A one-dimensional mixture of two Bose gases and two Fermi gases with contact repulsion

Spinless particles fill an infinite line, with ħ = 1, total density 1 and pair potentials λc δ(x − x′). We bound the ground-state energy per particle, E, at λ = 0.05, 0.1, 0.5 and 10.

Species | Density | Mass | c with A | c with B | c with C | c with D
A (boson) | 0.3 | 1 | 4 | 2 | 1 | 4
B (boson) | 0.4 | 2 | 2 | 8 | 3 | 4
C (fermion) | 0.1 | 2 | 1 | 3 | – | 4
D (fermion) | 0.2 | 1 | 4 | 4 | 4 | –

Bounds on E and e(γ) are rounded outwards (lower ones down, upper ones up). Gaps come from the printed numbers.

A Lieb–Liniger gas of density n, inverse mass μ and coupling g has the energy density μn³e(γ)/2, with γ = g/(μn). Here e rises from γ at weak coupling to π²/3, and is enclosed from its integral equation, at the unrounded γ. The lowest state of any symmetry is bosonic, so this is a lower bound for any set of species that share μ and g. Split H into such pieces, where the μ's of those that hold a species add to at most its 1/mass, and the g's of those that hold a pair to at most its λc. The pieces' energies add to a lower bound. Like fermions never meet, so their coupling counts as ∞.

λ | Piece | n | μ | g | γ | e(γ) ≥ | Energy
0.05 | ABCD | 1 | 0.097 | 0.05 | 0.515 | 0.3754 | 0.01821
0.05 | ABD | 0.9 | 0.088 | 0.05 | 0.631 | 0.4439 | 0.01424
0.05 | BCD | 0.7 | 0.13 | 0.1 | 1.10 | 0.6866 | 0.01531
0.05 | AD | 0.5 | 0.15 | 0.1 | 1.33 | 0.7923 | 0.00743
0.05 | CD | 0.3 | 0.027 | 0.05 | 6.17 | 1.941 | 0.00071
0.05 | B | 0.4 | 0.185 | 0.2 | 2.70 | 1.270 | 0.00752
0.05 | C | 0.1 | 0.246 | ∞ | ∞ | 3.289 | 0.00040
0.05 | D | 0.2 | 0.508 | ∞ | ∞ | 3.289 | 0.00668
So E ≥ 0.0705.
0.1 | ABCD | 1 | 0.12 | 0.1 | 0.833 | 0.5547 | 0.03328
0.1 | ABD | 0.9 | 0.11 | 0.1 | 1.01 | 0.6440 | 0.02582
0.1 | BCD | 0.7 | 0.15 | 0.2 | 1.90 | 1.016 | 0.02614
0.1 | AD | 0.5 | 0.3 | 0.2 | 1.33 | 0.7923 | 0.01486
0.1 | CD | 0.3 | 0.055 | 0.1 | 6.06 | 1.926 | 0.00143
0.1 | B | 0.4 | 0.12 | 0.4 | 8.33 | 2.177 | 0.00836
0.1 | C | 0.1 | 0.175 | ∞ | ∞ | 3.289 | 0.00029
0.1 | D | 0.2 | 0.265 | ∞ | ∞ | 3.289 | 0.00349
So E ≥ 0.1136.
0.5 | ABCD | 1 | 0.19 | 0.5 | 2.63 | 1.250 | 0.1188
0.5 | ABD | 0.9 | 0.15 | 0.5 | 3.70 | 1.521 | 0.0832
0.5 | BCD | 0.7 | 0.16 | 1 | 8.93 | 2.228 | 0.0611
0.5 | AD | 0.5 | 0.5 | 0.97 | 3.88 | 1.559 | 0.0487
0.5 | A | 0.3 | 0.16 | 0.03 | 0.625 | 0.4402 | 0.0010
0.5 | C | 0.1 | 0.15 | ∞ | ∞ | 3.289 | 0.0002
So E ≥ 0.313. Unused coupling: AD 0.03, BB 2, CD 0.5.
10 | ABCD | 1 | 0.48 | 10 | 20.8 | 2.7435 | 0.65844
10 | ABD | 0.9 | 0.02 | 3.5 | 194 | 3.2232 | 0.02350
10 | AD | 0.5 | 0.5 | 26.5 | 106 | 3.1692 | 0.09904
10 | C | 0.1 | 0.02 | ∞ | ∞ | 3.2898 | 0.00003
So E ≥ 0.781. Unused coupling: AB 6.5, BB 66.5, BC 20, BD 26.5, CD 30.

From above, a group of species shares one Lieb–Liniger wavefunction, with μ averaged over its particles and g over its pairs. Groups that overlap are independent, and add the mean field λc n n′ for each two of their species. Separate domains divide the line; n is then the density inside one, and its energy is weighted by its share.

λ | Group | Domain (share) | n | μ | g | γ | e(γ) ≤ | Energy
0.05 | A | 1 (1) | 0.3 | 1 | 0.2 | 0.667 | 0.4641 | 0.00627
0.05 | B | 1 (1) | 0.4 | 0.5 | 0.4 | 2.00 | 1.051 | 0.01682
0.05 | C | 1 (1) | 0.1 | 0.5 | ∞ | ∞ | 3.290 | 0.00082
0.05 | D | 1 (1) | 0.2 | 1 | ∞ | ∞ | 3.290 | 0.01316
Mean field adds 0.05150, so E ≤ 0.0886.
0.1 | A | 1 (1) | 0.3 | 1 | 0.4 | 1.33 | 0.7925 | 0.01070
0.1 | B | 1 (1) | 0.4 | 0.5 | 0.8 | 4.00 | 1.585 | 0.02536
0.1 | C | 1 (1) | 0.1 | 0.5 | ∞ | ∞ | 3.290 | 0.00082
0.1 | D | 1 (1) | 0.2 | 1 | ∞ | ∞ | 3.290 | 0.01316
Mean field adds 0.10300, so E ≤ 0.1531.
0.5 | A | 1 (0.34) | 15/17 | 1 | 2 | 2.27 | 1.140 | 0.1331
0.5 | C | 1 (0.34) | 5/17 | 0.5 | ∞ | ∞ | 3.290 | 0.0071
0.5 | B | 2 (0.66) | 20/33 | 0.5 | 4 | 13.2 | 2.496 | 0.0917
0.5 | D | 2 (0.66) | 10/33 | 1 | ∞ | ∞ | 3.290 | 0.0302
Mean field adds 0.2865, so E ≤ 0.549.
10 | A | 1 (0.33) | 10/11 | 1 | 40 | 44.0 | 3.011 | 0.3733
10 | B | 2 (0.35) | 8/7 | 0.5 | 80 | 140 | 3.198 | 0.4177
10 | C | 3 (0.09) | 10/9 | 0.5 | ∞ | ∞ | 3.290 | 0.1015
10 | D | 4 (0.23) | 20/23 | 1 | ∞ | ∞ | 3.290 | 0.2488
So E ≤ 1.142.

Method | λ = 0.05 | λ = 0.1 | λ = 0.5 | λ = 10
E ≥, pieces of one species (0.03 s per λ) | 0.0370 | 0.0500 | 0.084 | 0.109
E ≥, pieces of up to two species (0.09 s) | 0.0611 | 0.0940 | 0.209 | 0.383
E ≥, pieces of up to three species (0.2 s) | 0.0700 | 0.1124 | 0.301 | 0.707
E ≥, pieces of up to four species (0.2 s) | 0.0705 | 0.1136 | 0.313 | 0.781
E ≤, all independent | 0.0886 | 0.1531 | 0.600 | 10.410
E ≤, one group | 1.2338 | 1.2338 | 1.234 | 1.234
E ≤, all apart | 0.2448 | 0.3439 | 0.691 | 1.142
E ≤, best grouping | 0.0886 | 0.1531 | 0.549 | 1.142
best gap/upper bound | 20% | 26% | 43% | 32%